The saturation field of the spin-(½, ½, 5/2) Heisenberg three-leg ladder

Each cell n ∈ ℤ has spins aₙ, bₙ and cₙ of lengths ½, ½ and 5/2 (ħ = 1), and

H = H₀ − h Sᶻ_total, with H₀ = Σₙ [aₙ·aₙ₊₁ + bₙ·bₙ₊₁ + cₙ·cₙ₊₁ + aₙ·bₙ + bₙ·cₙ].

Bracket h_sat, the least h at which the polarized state is a ground state.

Upper bounds are rounded up.

The polarized state has ⟨H₀⟩ = 3 × 1/4 + 25/4 + 5/4 = 8.25 per cell. A magnon (one spin lowered by a step) of momentum k costs an eigenvalue of h + T, where the Hermitian matrix T has

T_aa = −1.5 + cos k, T_bb = −4 + cos k, T_cc = −5.5 + 5 cos k, T_ab = 0.5, T_ac = 0, T_bc = 0.5√5.

With u = cos k, det(h + T) = h³ + 7uh² − 11h² + 11u²h − 44uh + 34.75h + 5u³ − 33u² + 57.75u − 29.75. This is h(h − 3.5)(h − 0.5) at k = 0 and h³ − 18h² + 89.75h − 125.5 at k = π. Over all k, the largest root in h occurs at k = π. Below it a magnon lowers the energy, so h_sat ≥ h₁ ≈ 10.71971.

For each spin let ν = s − Sᶻ and β = S⁺/√(2s). Then, summing the quadratic form over sites, H = const + β†(h + T)β + V, with

V = Σₙ [ν(aₙ)ν(aₙ₊₁) + ν(bₙ)ν(bₙ₊₁) + ν(cₙ)ν(cₙ₊₁) + ν(aₙ)ν(bₙ) + ν(bₙ)ν(cₙ) + (h − 5.5) ν(cₙ)(ν(cₙ) − 1)/5].

Every part is nonnegative at h₁, so h_sat = h₁ exactly.

For comparison, H is the sum of the translates of

K = a₁·a₂ + b₁·b₂ + c₁·c₂ + (1/2) (a₁·b₁ + a₂·b₂ + b₁·c₁ + b₂·c₂) − h[(1/2) (aᶻ₁ + aᶻ₂ + bᶻ₁ + bᶻ₂ + cᶻ₁ + cᶻ₂)],

whose polarized state lies below all its states with 1, 2, 3 and 4 magnons beyond h ≈ 10.719711, 9.755, 8.811 and 7.898 respectively (no larger number needs more than the highest of these), so h_sat ≤ 10.71972.

With coupling g on bₙ·cₙ, the cluster a₁…b₃ confirms each h₁ as h_sat to 0.00001:

g | h₁ | reached at
−1 | 9.6303 | k = π
0.25 | 10.1362 | k = π
0.5 | 10.2980 | k = π
1.5 | 11.3091 | k = π
2 | 12.0945 | k = π
3 | 14.1953 | k = π